Quantum Max Cut on a triangle-free graph with 14 vertices and 21 edges

On 14 qubits, hᵢⱼ = (1 − SWAPᵢⱼ)/2 projects on a singlet. Bound the top eigenvalue λ of Σ hᵢⱼ over the 21 edges 1–2, 1–13, 2–3, 2–6, 3–4, 3–13, 4–5, 4–11, 5–6, 5–9, 6–7, 7–8, 7–13, 8–9, 8–14, 9–10, 10–11, 10–13, 11–12, 12–13, 13–14.

Bounds are rounded outwards (lower ones down, upper ones up). Percentages come from the printed bounds, and the share of λ that the matching achieves is rounded down.

Any state's score bounds λ from below. A maximum cut, {1,3,4,6,7,9,10,12,14} | {2,5,8,11,13}, misses 3–4, 6–7, 9–10, and scores 18/2 as a product state. Singlets on the matching 1–13, 2–3, 4–5, 6–7, 8–14, 9–10, 11–12 leave 1/4 on the other edges, and score 7 + 14/4 = 10.5.

From above, a star of d edges has Σh ≤ (d+1)/2, so the positive parts of 2⟨h⟩ − 1 form a fractional matching. Its dual, yᵢ + yⱼ ≥ 1 with y = 1/2 on every vertex, gives λ ≤ (21 + 7)/2 = 14.

Squares of Hermitian operators are nonnegative, and expand by h² = h and {hᵢⱼ, hᵢₖ} = (hᵢⱼ + hᵢₖ − hⱼₖ)/2. Images are under the 3 symmetries generated by (1 12 14)(2 11 8)(3 10 7)(4 9 6).
  (9 − 6h₁,₂ − 4h₂,₃ − 3h₂,₆)² = 81 − 51h₁,₂ − 38h₂,₃ − 30h₂,₆ − 12h₁,₃ − 9h₁,₆ − 6h₃,₆, weight 4, 3 images
  (2 − (h₂,₃ + h₃,₄ + h₃,₁₃))² = 4 − 2(h₂,₃ + h₃,₄ + h₃,₁₃) − 0.5(h₂,₄ + h₂,₁₃ + h₄,₁₃), weight 29, 3 images
  (2 − (h₄,₅ + h₅,₆ + h₅,₉))² = 4 − 2(h₄,₅ + h₅,₆ + h₅,₉) − 0.5(h₄,₆ + h₄,₉ + h₆,₉), weight 43
  (6 − 2h₂,₆ − 3h₅,₆ − 4h₆,₇)² = 36 − 13h₂,₆ − 18h₅,₆ − 22h₆,₇ − 3h₂,₅ − 4h₂,₇ − 6h₅,₇, weight 7, 3 images
  (9 − 3(h₁,₁₃ + h₁₂,₁₃ + h₁₃,₁₄) − 2(h₃,₁₃ + h₇,₁₃ + h₁₀,₁₃))² ≤ 81 − 27(h₁,₁₃ + h₁₂,₁₃ + h₁₃,₁₄) − 19(h₃,₁₃ + h₇,₁₃ + h₁₀,₁₃) (non-edges dropped), weight 8
The weighted sum is ≥ 0, with constant 3×4×81 + 3×29×4 + 43×4 + 3×7×36 + 8×81 = 2896. Dropping non-edges, each coefficient of −h should reach 212:
  1–2, 8–14, 11–12: 4×51 = 204, short by 8 each
  1–13, 12–13, 13–14: 8×27 = 216
  2–3, 7–8, 10–11: 4×38 + 29×2 = 210, short by 2 each
  2–6, 4–11, 8–9: 4×30 + 7×13 = 211, short by 1 each
  3–4, 6–7, 9–10: 29×2 + 7×22 = 212
  3–13, 7–13, 10–13: 29×2 + 8×19 = 210, short by 2 each
  4–5, 5–6, 5–9: 43×2 + 7×18 = 212
Since h ≤ 1, λ ≤ (2896 + 39)/212 < 13.8444.

Diagonalization certifies 12.2126 ≤ λ ≤ 12.2127. Measured from the lower end, the stars are 15% off and these squares 13%. At level k of a hierarchy, a semidefinite program finds the best sum of squares of degree-k polynomials in Paulis or swaps:
  Pauli level 1 (31 moments): λ ≤ 17.3827, 42% off
  swap level 1 (1032 moments, 0.9 s): λ ≤ 12.7011, 4.0% off
  Pauli level 2 (1032 moments, 3 s): λ ≤ 12.3842, 1.4% off

Uncertified ⟨h⟩ at swap level 1 (in brackets, the top eigenstate), for one edge of each symmetry class: 0.76 (0.87) on 1–2, 0.55 (0.48) on 1–13, 0.61 (0.56) on 2–3, 0.48 (0.28) on 2–6, 0.71 (0.74) on 3–4, 0.51 (0.53) on 3–13, 0.62 (0.61) on 4–5.

By the printed squares alone, the matching achieves 10.5/13.8444 ≥ 75.8% of λ.